Bounds from concavity in the extended Hubbard model on the dimerized chain at n = 1

Spin-½ electrons move on an infinite one-dimensional lattice with sites A and B in each cell. Each cell's bonds, with the far end's cell offset in brackets, are of two types:
  α (strong): A–B, with t = 1, V = 3
  β (weak): B–A(1), with t = 0.7, V = 2.1
Each site has two bonds.

  H = Σ_bonds [−t T_ij + V q_i q_j] + Σ_sites (U/2) q_i²,

with T_ij = Σ_σ (c†_iσ c_jσ + h.c.) and q_i = n_i − 1. Here U = 8. There is n = 1 electron per site, and e is the ground-state energy per site. What do energy bounds at other values of U prove about w = ⟨∂H/∂U⟩ per site, in any ground state at U = 8?

Bounds on e and w are rounded outwards (lower ones down, upper ones up). Gaps come from the printed numbers.

Here w = 0.5⟨q_i²⟩, averaged over equivalent terms. The ground state at U = 8 is a trial state at any other U, so e(U) ≤ e(8) + (U − 8)w. A lower bound at a larger U therefore limits w from below, and one at a smaller U from above.

Lower bounds come from Anderson's argument. In a symmetry-averaged state equivalent terms have equal means, so one cell of H has the same mean as any cluster operator h with the same total coefficient for each type of term. That mean is at least the lowest level of h over all particle numbers. All sites are equivalent. The coefficients are optimized on the sites A0 B0 A1 B1, and then on A0 B0 A1 B1 A2 B2 A3 B3, there with T_ij and S_i·S_j allowed on further pairs (S_i the spin at i), in 8 s a point. Sites are named by position, so B1 is site B of cell 1. Upper bounds are from matrix-product states of bond dimension up to 56. The gap between the two is given relative to the energy that the upper bound gains over uncorrelated sites, filled at random so as to minimize just the on-site terms. These have energy 0.

At U = 8, with sites numbered from 1 as listed, the coefficients on four sites round to
  h = −(T_12 + T_34)/2 − 0.7 T_23 + 0.74(q_1² + q_4²)/2 + 7.26(q_2² + q_3²)/2 + 3(q_1 q_2 + q_3 q_4)/2 + 2.1 q_2 q_3.
With 0, 1, 2, … electrons the lowest levels are about 13.10, 5.13, 0.24, −0.36, −0.866, −0.36, 0.24, 5.13, 13.10. The proved minimum gives e ≥ −0.8658/2 = −0.4329.

At U = 16, the coefficients on four sites round to
  h = −(T_12 + T_34)/2 − 0.7 T_23 + 0.34(q_1² + q_4²)/2 + 15.66(q_2² + q_3²)/2 + 3(q_1 q_2 + q_3 q_4)/2 + 2.1 q_2 q_3.
The levels are about 21.10, 8.95, 0.13, −0.10, −0.356, −0.10, 0.13, 8.95, 21.10. The proved minimum gives e ≥ −0.3559/2 ≥ −0.1780.

The table's other lower bounds, including all those on 8 sites, come from separate certificates that are not shown. Unless stated otherwise, what follows uses the better lower bound in each row.
U | lower bound, 4 sites | lower bound, 8 sites | upper bound | gap
0 | −2.7939 | −2.7486 | – | –
2 | −1.8720 | −1.8196 | – | –
4 | −1.1092 | −0.9897 | −0.9714 | 1.9%
6 | −0.6483 | −0.5697 | – | –
8 | −0.4329 | −0.3968 | −0.3961 | 0.18%
12 | −0.2536 | −0.2410 | – | –
16 | −0.1780 | −0.1713 | −0.1711 | 0.12%
24 | −0.1112 | −0.1079 | – | –
32 | −0.0807 | −0.0786 | – | –

The chords from U = 8 are:
  to 0: w ≤ (−0.3961 + 2.7486)/8 ≤ 0.295
  to 2: w ≤ (−0.3961 + 1.8196)/6 ≤ 0.238
  to 4: w ≤ (−0.3961 + 0.9897)/4 ≤ 0.149
  to 6: w ≤ (−0.3961 + 0.5697)/2 ≤ 0.087
  to 12: w ≥ (−0.2410 + 0.3961)/4 ≥ 0.038
  to 16: w ≥ (−0.1713 + 0.3961)/8 ≥ 0.028
  to 24: w ≥ (−0.1079 + 0.3961)/16 ≥ 0.018
  to 32: w ≥ (−0.0786 + 0.3961)/24 ≥ 0.013
So 0.038 ≤ w ≤ 0.087, from U = 12 and 6. The trial state has 0.062 (uncertified). With four sites the range is 0.035 to 0.127.

At U = 4 the best chords go to 6 and 2: w ≥ (−0.5697 + 0.9714)/2 ≥ 0.200 and w ≤ (−0.9714 + 1.8196)/2 ≤ 0.425, against 0.364 in the trial state.
At U = 16 the best chords go to 24 and 12: w ≥ (−0.1079 + 0.1711)/8 ≥ 0.007 and w ≤ (−0.1711 + 0.2410)/4 ≤ 0.018, against 0.012 in the trial state.
Thus w falls by at least 0.182 from U = 4 to 16. Concavity also fills in the table: e(10) is at least the average of −0.3968 and −0.2410, so at least −0.3189, and at most −0.3961 + 2 × (0.087) ≤ −0.2221.